Young-diagram inequalities for the SU(3) bond-alternating diamond chain

For each n ∈ ℤ, the sites aₙ, bₙ and cₙ have three states (colours), P swaps two sites, and

H = Σₙ [2 [P(aₙ, bₙ) + P(aₙ, cₙ)] + P(bₙ, aₙ₊₁) + P(cₙ, aₙ₊₁) − 2 P(bₙ, cₙ)].

Bound the ground-state energy per cell, e, in exact rationals.

Bounds are rounded outwards (lower ones down, upper ones up), but values after ≈ are rounded to the nearest. The gap and percentages come from the printed bounds.

Averaged over n, let x = ⟨P(aₙ, bₙ) + P(aₙ, cₙ)⟩/2, y = ⟨P(bₙ, aₙ₊₁) + P(cₙ, aₙ₊₁)⟩/2 and z = ⟨P(bₙ, cₙ)⟩, so that e = 4x + 2y − 2z. A block here is two groups of sites, with one coupling inside each and one between them. The sum P(A) of all swaps in a group equals Σ(column − row) over the boxes of its Young diagram, which has at most three rows and is written by row lengths. The swaps across are P(A; B) = P(A ∪ B) − P(A) − P(B), and α⊗β → γ gives the diagrams of A, B and A ∪ B. A block's lowest level, averaged over its images under the lattice's symmetries, is a linear inequality on the means, and a linear program combines these.

Single bonds give x ≥ −1, y ≥ −1 and z ≤ 1, so e ≥ −4 − 2 − 2 = −8.

Blocks of three sites:
- 2P(b₁, c₁; a₁) − P(b₁, c₁) is least for [11]⊗[1] → [111], at 2(−3 + 1) − (−1) = −3, tied with [2]⊗[1] → [21], so 4x − z ≥ −3 (the last optimum had −5).
- 2P(b₁, c₁; a₂) − P(b₁, c₁) is least for [11]⊗[1] → [111], at 2(−3 + 1) − (−1) = −3, tied with [2]⊗[1] → [21], so 4y − z ≥ −3 (was −5).
Then e = (4x − z) + (1/2)(4y − z) − (1/2)z ≥ −3 − 3/2 − 1/2 = −5. An optimal point is x = −1/2, y = −1/2, z = 1. Such blocks of four, five or six gain nothing in x, y and z alone.

All two-group blocks of up to six among seven consecutive sites (ordered a₁, b₁, c₁, a₂, …), with 11 unknowns, stay at −5.

From above, take products of antisymmetrized blocks. A swap is −1 inside one, and between blocks its mean is the chance of equal colours. Periods of 1, 2, 3 and 4 cells were searched.
- Single sites, repeated every cell: give colour 1 to a₁ and colour 2 to b₁, c₁. Then x = 0, y = 0 and z = 1, so e ≤ −2.
- Pairs, repeated every two cells: antisymmetrize a₂b₂ in colours {1, 2} and c₂a₃ in colours {1, 2}; give colour 3 to b₁, c₁. Then x = (2×0 − 1 + 1/2)/4 = −1/8, y = (2×0 − 1 + 1/2)/4 = −1/8 and z = (1 + 1/2)/2 = 3/4, so e ≤ −9/4 = −2.25.
- Up to three sites, repeated every cell: antisymmetrize c₁a₂b₂ in a singlet. Then x = (−1 + 1/3)/2 = −1/3, y = (−1 + 1/3)/2 = −1/3 and z = 1/3, so e ≤ −8/3 ≈ −2.6667.

Numerically, weighted clusters of 9 sites certify e ≥ −5.00001 (0.3 s for the best cluster tried), and a matrix-product state of bond dimension 16 certifies e ≤ −4.99999 (1 s). The gap between the rational bounds −5 and −8/3 is 2.33, about 37% of the best upper bound's depth below the infinite-temperature energy of 4/3. The rational lower bound is within 0.00001 of e.

With coupling J on the z bonds, e = 4x + 2y + Jz. Other blocks then matter too:
- P(a₁, a₂; b₁, c₁) is least for [11]⊗[2] → [211], at −2 + 1 − 1 = −2, tied with [2]⊗[11] → [211] and [2]⊗[2] → [22], so x + y ≥ −1.

J | optimal x, y, z | e ≥
−8 to −1/2 | −1/2, −1/2, 1 | −3 + J
−1/2 to 0 | −1, 0, −1 | −4 − J